Choosing moments to bound the energy of tetramethyleneethane in the Pariser–Parr–Pople model

The molecule is C₆H₈, with the SMILES [CH2]C(=C)C([CH2])=C. Its six carbons, numbered in that order, have one π orbital each, and the five bonds are 1–2–3, 4–5, 2–4 and 4–6. The Hamiltonian is H = −t Σ hᵢⱼ + U Σ nᵢ↑nᵢ↓ + Σ Vᵢⱼ(nᵢ − 1)(nⱼ − 1), where hᵢⱼ = Σσ (c†ᵢσ cⱼσ + h.c.) hops along a bond. Here t = 2.4 eV and U = 11.13 eV. The geometry is idealized as flat, with bonds of 1.4 Å and 120° angles; 1–2–4–5 is trans. The last sum has each pair of atoms once. At r Å apart, Vᵢⱼ is the Mataga–Nishimoto form U/(1 + Ur/14.4) rounded to 0.01 eV, which at the shortest distances gives 5.35 eV at 1.40 Å, 3.87 eV at 2.425 Å and 3.52 eV at 2.80 Å.

E₀ is the lowest energy of this finite lattice model with six π electrons. Which of 12 families of constraints raise a lower bound on it most cheaply?

Bounds are rounded outwards (lower ones down, upper ones up, after a tiny safety margin that can shift even round values), and in the table of candidates, shares between 1.5% and 2% are rounded down. Unless stated otherwise, gaps and percentages come from the printed numbers.

The Hückel levels are ±4.800, ±2.400 and 0 (twice) eV, so six free electrons leave an open shell, with two in the two orbitals at 0 eV, at a total of −14.40 eV. With the interaction, the best determinant found, which breaks spin symmetry with |n↑ − n↓| up to 0.77, gives E₀ ≤ −7.88306 eV, and a Lanczos vector of spin 0 over 400 determinants gives E₀ ≤ −8.71399 eV. Their difference, 0.83093 eV, serves as the correlation energy.

A ground state makes the matrix ⟨A†B⟩ positive semidefinite for A, B in any list of operators, and has ⟨A†(Σnᵢ − 6)⟩ = 0, so the least ⟨H⟩ under these conditions is a lower bound. The first list has 1, cᵢσ, nᵢ, nᵢ↑nᵢ↓, cᵢ↑cᵢ↓, the spins Sᵢ and their adjoints. Averaging over spin rotations, particle–hole conjugation and the four permutations of the atoms that preserve H leaves 30 unknown moments, and the bound is −14.40001 eV, which up to rounding is no better than dropping the interaction. No state has the optimal moments found. They make atom 2 empty, single and double with probabilities p₀ = 0.000, p₁ = 1.000 and p₂ = 0.000, for which Cauchy–Schwarz limits √(⟨h₁₂⟩² + ⟨h₂₃⟩² + ⟨h₂₄⟩²) to √(8p₁)(√p₀ + √p₂) = 0.00, yet they have √(1.333² + 1.333² + 0.667²) = 2.00.

At atom 2 the equations of motion are
  [c₂↑, H] = −2.4c₁↑ − 2.4c₃↑ − 2.4c₄↑ + 11.13n₂↓c₂↑ + φc₂↑,
  [n₂↓c₂↑, H] = 11.13n₂↓c₂↑ + φn₂↓c₂↑ − 2.4(n₂↓c₁↑ − S⁻₂c₁↓ + c†₁↓c₂↑c₂↓) − 2.4(n₂↓c₃↑ − S⁻₂c₃↓ + c†₃↓c₂↑c₂↓) − 2.4(n₂↓c₄↑ − S⁻₂c₄↓ + c†₄↓c₂↑c₂↓),
where φ = 5.35(n₁ − 1) + 5.35(n₃ − 1) + 5.35(n₄ − 1) + 3.87(n₅ − 1) + … is the potential of the other atoms.
They suggest some of these 12 candidates, each taken together with adjoints, spin-rotated images and i ↔ j:
- Hubbard operators: nᵢ↓cᵢ↑ on the 6 atoms
- bond hops: c†ᵢσ cⱼσ′ on the 5 bonds
- bond pairs: cᵢσ cⱼσ′ on the 5 bonds
- spin-dressed electrons: Sᶻᵢcⱼ↑ + S⁻ᵢcⱼ↓ on the 5 bonds
- charge-dressed electrons: nᵢcⱼ↑ on the 5 bonds
- pair-dressed holes: c†ⱼ↓cᵢ↑cᵢ↓ on the 5 bonds
- spin-3/2 operators: S⁺ᵢcⱼ↓ on the 5 bonds
- electron triples: cᵢ↑cᵢ↓cⱼ↑ on the 5 bonds
- distant spin dressings: Sᶻᵢcₖ↑ + S⁻ᵢcₖ↓ on the 6 pairs i, k two bonds apart
- distant pairs: cᵢσ cₖσ′ on the 6 pairs i, k two bonds apart
- two-site density matrices: ρ ⪰ 0 on the 5 bonds
- three-site density matrices: ρ ⪰ 0 on the 6 connected triples

Each round tries every candidate left. The table gives the share of the remaining gap that it closes, and in brackets the moments that it adds. Of those that close at least 2% and a third of the round's largest share, the best per added moment is kept. A row ends when its family is kept. We stop after six rounds. Figures for sets whose bounds aren't printed use unrounded values.

candidate | round 1 | round 2 | round 3 | round 4 | round 5 | round 6
Hubbard operators | 72% (7) | 59% (5)
bond hops | 84% (19) | 76% (19) | 47% (19) | 64% (17)
bond pairs | 46% (8) | 22% (8) | 0% (8) | 0% (6) | 16% (4) | 48% (4)
spin-dressed electrons | 0% (13) | 54% (11) | 56% (16)
charge-dressed electrons | 58% (13) | 39% (11) | 44% (16) | 39% (20) | 19% (18) | 21% (18)
pair-dressed holes | 47% (10) | 25% (10) | 13% (15) | 8% (22) | 24% (18) | 30% (16)
spin-3/2 operators | 0% (11) | 11% (9) | 0.3% (9) | 22% (4) | 9% (4) | <0.1% (4)
electron triples | 0% (11) | 9% (9) | 0% (9) | 0% (9) | 1% (7) | 25% (7)
distant spin dressings | 0% (17) | 13% (17) | 47% (23) | 40% (32) | 64% (29) | 47% (27)
distant pairs | 0% (22) | 8% (22) | 1.5% (19) | 29% (19) | 32% (13)
two-site density matrices | 36% (2)
three-site density matrices | 72% (61) | 56% (59) | 52% (56) | 72% (48) | 75% (41) | 63% (41)

round | added | moments | largest block | seconds for the kept set | E₀ ≥ | gap/correlation energy
1 | two-site density matrices | 32 | 3 | 0.1 | −12.37469 | 441%
2 | Hubbard operators | 37 | 4 | 0.1 | −10.20693 | 180%
3 | spin-dressed electrons | 53 | 7 | 0.1 | −9.37575 | 80%
4 | bond hops | 70 | 7 | 0.1 | −8.95546 | 29%
5 | distant pairs | 83 | 7 | 0.2 | −8.87893 | 20%
6 | bond pairs | 87 | 7 | 0.2 | −8.79972 | 10%

The spin-dressed electrons work together with the two-site density matrices: they raise the bound by under 0.001 eV in round 1, but by 1.976 eV in round 2. Once the bond hops are in, the gain from charge-dressed electrons falls from 0.257 eV to 0.046 eV. Leaving one family out of the final set multiplies its gap by 1.00 (two-site density matrices), 1.58 (Hubbard operators), 4.6 (spin-dressed electrons), 4.9 (bond hops), 2.4 (distant pairs) and 1.92 (bond pairs).

Here are some uncertified moments of the optima found, beside the symmetry-averaged trial state's. Spin correlations are left out where the energy needn't fix them yet.

moment | round 1 | round 2 | round 6 | trial state
⟨n₁↑n₁↓⟩ | 0.054 | 0.074 | 0.087 | 0.086
⟨n₂↑n₂↓⟩ | 0.054 | 0.167 | 0.161 | 0.166
⟨h₁₂⟩ | 1.242 | 1.228 | 1.160 | 1.164
⟨h₂₄⟩ | 0.958 | 0.707 | 0.686 | 0.660
⟨S₁·S₂⟩ | – | – | −0.298 | −0.300
⟨S₂·S₄⟩ | – | – | −0.103 | −0.095

The mean occupations per one-electron orbital, each rounded on its own, are:

level | round 1 | round 2 | round 6 | trial state
−4.800 | 1.987 | 1.966 | 1.923 | 1.925
−2.400 | 1.987 | 1.876 | 1.817 | 1.806
0.000 | 1.000 | 1.000 | 1.000 | 1.000
2.400 | 0.013 | 0.124 | 0.183 | 0.194
4.800 | 0.013 | 0.034 | 0.077 | 0.075

With the multipliers checked in interval arithmetic, the families kept give −8.79972 ≤ E₀ ≤ −8.71399 eV. For the plain Hubbard model on the same graph, in units of t, here is the bracket with the first list and Hubbard operators, and the share of it that one more family closes.

model | Hubbard, U = 1t | Hubbard, U = 2t | Hubbard, U = 4t
E₀ ≤ | −4.880 | −3.995 | −2.777
E₀ ≥ | −5.093 | −4.360 | −3.301
bond hops | 6% | 16% | 23%
bond pairs | 0% | 0% | 0%
spin-dressed electrons | 73% | 69% | 66%
charge-dressed electrons | 14% | 17% | 21%
pair-dressed holes | 12% | 11% | 9%
spin-3/2 operators | 0% | 0% | 0%
electron triples | 0% | 0% | 0%
distant spin dressings | 81% | 72% | 47%
distant pairs | 0% | 0% | 0%
two-site density matrices | 0% | 0% | 0%
three-site density matrices | 71% | 58% | 50%